Bazley's bounds for two particles in a two-dimensional trap, with inverse-quartic repulsion

Two particles in ℝ² have H = ½(p₁² + p₂² + r₁² + r₂²) + V in oscillator units, with V = 100/r⁴ at distance r. E is the lowest level with relative angular momentum 5 (as for polarized fermions) and an unexcited centre of mass.

Bounds are rounded outwards (lower ones down, upper ones up); a tiny safety margin can shift even round values. Gaps come from the printed numbers.

Write the state as f(r) times the free r⁵ exp(−r²/4). On f, H = 7 + K + V, and means ⟨…⟩ have the weight r¹¹ exp(−r²/2). Here Krᵏ = k rᵏ − k(k + 10) rᵏ⁻², so Kr² = −24 + 2r². ⟨Krᵏ⟩ = 0 gives ⟨r⁻⁴⟩ = 1/80, ⟨r⁻²⟩ = 1/10, ⟨r²⟩ = 12, ⟨r⁴⟩ = 168, ⟨r⁶⟩ = 2688 and ⟨r⁸⟩ = 48384.

K has eigenfunctions f₀ = 1 and f₁ = 1 − (1/12)r², at 0 and 2, and ⟨f₁²⟩ = ⟨1 − (1/6)r² + (1/144)r⁴⟩ = 1 − 2 + 7/6 = 1/6. If P projects on the first n, Schwarz's inequality gives Bazley's V ≥ P(PV⁻¹P)⁻¹P. K plus this smaller operator is an n × n matrix with all other levels untouched, so its levels are lower bounds. V⁻¹ = r⁴/100 needs
⟨f₀|r⁴|f₀⟩ = ⟨r⁴⟩ = 168
⟨f₀|r⁴|f₁⟩ = ⟨r⁴ − (1/12)r⁶⟩ = 168 − 224 = −56
⟨f₁|r⁴|f₁⟩ = ⟨r⁴ − (1/6)r⁶ + (1/144)r⁸⟩ = 168 − 448 + 336 = 56.
Normalized, V⁻¹ ≈ [[1.680, −1.372], [−1.372, 3.360]], which is inverted before rounding.
n = 1 gives the level 100/168 ≈ 0.595 < 2, so E − 7 ≥ 0.595.
For n = 2, inverting and adding K gives [[0.8929, 0.3645], [0.3645, 2.4464]], with lowest eigenvalue 1.66965 − √(0.77675² + 0.3645²) ≈ 0.812 < 4, so E − 7 ≥ 0.811.

From above, ⟨1/r⁴ − (1/12)/r²⟩ = 1/80 − 1/120 = 1/240 and ⟨1/r⁴ − (1/6)/r² + 1/144⟩ = 1/80 − 1/60 + 1/144 = 1/360 give the Ritz matrix [[1.2500, 1.0206], [1.0206, 3.6667]], with lowest eigenvalue 2.45835 − √(1.20835² + 1.0206²) ≈ 0.877. Here are the bounds on E − 7, with gaps relative to V's shift of this level, about 0.862.
n | lower | upper | gap
1 | 0.595 | 1.251 | 76%
2 | 0.811 | 0.877 | 7.7%
4 | 0.8603 | 0.8627 | 0.28%
8 | 0.862399 | 0.862480 | 0.0094%
16 | 0.8624326 | 0.8624405 | 0.00092%
32 | 0.862439230 | 0.862439251 | 2.4×10⁻⁶%
Inner projections and Rayleigh–Ritz on 16 powers of r, odd ones included (0.096 s), give 0.8624392367 ≤ E − 7 ≤ 0.8624392416. Altogether 7.8624392367 ≤ E ≤ 7.8624392416.